A particle in a convex hexagon

The vertices are A(2, 0), B(9, 0), C(10, 3), D(9, 6), E(8, 7) and F(0, 2). Bound the lowest eigenvalue λ of the continuum −∇² with hard walls.

Bounds are rounded outwards (lower ones down, upper ones up), and mean energies are rounded up. Gaps and errors come from the printed bounds.

Each side has a linear function d that vanishes on it, and a point's distance from it is d/|∇d|.

side | function | length | value at (7, 3) | length/distance
AB | d₁ = y | 7 | 3 | 7/3
BC | d₂ = y + 27 − 3x | √10 | 9 | 10/9
CD | d₃ = 33 − 3x − y | √10 | 9 | 10/9
DE | d₄ = 15 − x − y | √2 | 5 | 2/5
EF | d₅ = 5x + 16 − 8y | √89 | 27 | 89/27
FA | d₆ = x + y − 2 | 2√2 | 8 | 1/2

The area is S = 43.5, the perimeter P = 27.001, and the last column adds up to Q = 8.7519. As 19d₁ + 5d₂ + 3d₅ = 183, the inradius is R ≤ 183/(19 + 5√10 + 3√89) ≤ 2.900. With j = 2.4048255… the first zero of J₀, the classical inequalities for convex regions give:

name | inequality | bound
Hersch | λ ≥ (π/2R)² | 0.2933
Makai | λ ≥ (πP/4S)² | 0.2376
Faber–Krahn | λ ≥ πj²/S | 0.4176
Pólya–Szegő | λ ≤ j²Q/2S | 0.5818
Pólya | λ ≤ (πP/2S)² | 0.9507

Next, |∇ψ|² = (9/20)(∂xψ − ∂yψ)² + (1/28)(∂xψ + 3∂yψ)² + (2/35)(3∂xψ + 2∂yψ)². The longest chords in these directions are (61/13)×(1, −1) (between B and (56/13, 61/13)), (7/3)×(1, 3) (between E and (17/3, 0)) and (13/5)×(3, 2) (between E and (1/5, 9/5)). On a chord t×v, the squared derivative along v costs at least π²/t², so λ ≥ π²(1521/74420 + 9/1372 + 10/1183) ≥ 0.3498.

Barta's bound is the infimum of −∇²φ/φ for a positive φ. With φ = d₁^0.8 d₂^0.5 d₃^0.4 d₄^0.4 d₅^0.9 d₆^0.3 that ratio is

0.16/d₁² + 2.5/d₂² + 2.4/d₃² + 0.48/d₄² + 8.01/d₅² + 0.42/d₆² − 0.8/(d₁d₂) + 0.64/(d₁d₃) + 0.64/(d₁d₄) + 11.52/(d₁d₅) − 0.48/(d₁d₆) − 3.2/(d₂d₃) − 0.8/(d₂d₄) + 20.7/(d₂d₅) + 0.6/(d₂d₆) − 1.28/(d₃d₄) + 5.04/(d₃d₅) + 0.96/(d₃d₆) − 2.16/(d₄d₅) + 0.48/(d₄d₆) + 1.62/(d₅d₆).

Exact Bernstein coefficients on 15 triangles show it to be at least 0.317. At (7.1, 2.8), where d = (2.8, 8.5, 8.9, 5.1, 29.1, 7.9), it is 0.3177. This bound is below Faber–Krahn's.

Crouzeix–Raviart elements prove λ₂ ≥ 0.977, so Temple's bound is mean − variance/(0.977 − mean). The trial states are d₁d₂d₃d₄d₅d₆ times a polynomial. The mean energy and variance below belong to the polynomial that is best for Temple, and Rayleigh's upper bound has its own.

degree | terms | mean | variance | Temple | Rayleigh | gap/Rayleigh | time
0 | 1 | 0.6708 | 0.282 | no bound | 0.6708 | – | 5 ms
1 | 3 | 0.5644 | 0.04811 | 0.4477 | 0.5511 | 19% | 6 ms
2 | 6 | 0.56992 | 0.04883 | 0.4499 | 0.5299 | 15% | 7 ms
4 | 15 | 0.5893 | 0.04696 | 0.4681 | 0.5170 | 9.5% | 10 ms
6 | 28 | 0.5886 | 0.04287 | 0.4782 | 0.5130 | 6.8% | 20 ms
8 | 45 | 0.5859 | 0.03967 | 0.4844 | 0.51171 | 5.3% | 30 ms

Lehmann–Goerisch with 811 quintic finite-element functions gives 0.5109257 ≤ λ ≤ 0.5109260. Measured from the latter, Temple's error at degree 8 is about 34 times Rayleigh's. At D, with 153.4°, ψ grows as r^1.17, but these polynomials as r².